Casimir inequalities for the spin-1 Heisenberg J₁–J₂–J₃ chain

Each site n ∈ ℤ has a spin Sₙ of length 1 (ħ = 1), and

H = Σₙ [Sₙ·Sₙ₊₁ − Sₙ·Sₙ₊₂ + 2 Sₙ·Sₙ₊₃].

Bound the ground-state energy per site, e, in exact rationals by adding angular momenta.

Bounds and percentage ranges are rounded outwards (lower ends down, upper ends up). The gap and percentages come from the printed bounds.

Averaged over n, let x = ⟨Sₙ·Sₙ₊₁⟩, y = ⟨Sₙ·Sₙ₊₂⟩ and z = ⟨Sₙ·Sₙ₊₃⟩, so that e = x − y + 2z. A block here is two groups of spins, with one coupling inside each and one between them. The pairs in a group of total length A add up to [A(A + 1) − Σs(s + 1)]/2, and groups of lengths A ≥ B have a scalar product in [−B(A + 1), AB]. A block's lowest level is a linear inequality on the means, and a linear program combines these.

Single bonds give x ≥ −2, y ≤ 1 and z ≥ −2, so e ≥ −2 − 1 − 4 = −7.

Blocks of three spins:
- S₂·(S₁ + S₃) ≥ −1×(2 + 1), so x ≥ −3/2 (the last optimum had −2).
- S₄·(S₁ + S₇) ≥ −1×(2 + 1), so z ≥ −3/2 (was −2).
Then e = x − y + 2z ≥ −3/2 − 1 − 3 = −11/2 = −5.5. An optimal point is x = −3/2, y = 1, z = −3/2.

Blocks of four spins:
- S₄·(S₁ + S₃ + S₇) ≥ −1×(3 + 1), so x + 2z ≥ −4 (was −9/2).
Then e = (x + 2z) − y ≥ −4 − 1 = −5. An optimal point is x = −4/3, y = 1, z = −4/3. Such blocks of five or six gain nothing in x, y and z alone.

All two-group blocks of up to six among seven consecutive spins, with 6 unknowns, stay at −5.

From above, take products of blocks in which two groups at full length are coupled to their least total spin. The projection theorem gives the moments, and a bond between blocks has their product. Periods of 1, 2, 3, 4 and 6 sites were searched.
- Single spins, repeated every two sites: point S₁ up and S₂ down. Then x = −1, y = 1 and z = −1, so e ≤ −4.
- Pairs: nothing lower was found.
- Up to four spins: nothing lower was found.

Numerically, weighted clusters of 8 spins certify e ≥ −4.791 (7 s), and a matrix-product state of bond dimension 32 certifies e ≤ −4.519 (0.9 s). The gap between the rational bounds −5 and −4 is 1.00, about 22% of |e| ≈ 4.519. By the numerical bounds, the rational lower bound's own error is 20 to 49% of that gap.

The matrix-product state has x = −1.125, y = 0.953 and z = −1.221 (uncertified). Its excess over −5, which includes its own error, is the sum of each inequality's slack times its multiplier:

inequality | slack | multiplier | product
x + 2z ≥ −4 | 0.433 | 1 | 0.433
y ≤ 1 | 0.047 | 1 | 0.047

These products, from the rounded means, add up to 0.480.

With coupling J on the z bonds, e = x − y + Jz. Other blocks then matter too:
- S₂·(S₁ + S₃ + S₅) ≥ −1×(3 + 1), so 2x + z ≥ −4.
- S₄·(S₁ + S₃ + S₅ + S₇) ≥ −1×(4 + 1), so x + z ≥ −5/2.

J | optimal x, y, z | e ≥
0 to 1 | −3/2, 1, −1 | −5/2 − J
1 to 4 | −1, 1, −3/2 | −2 − (3/2)J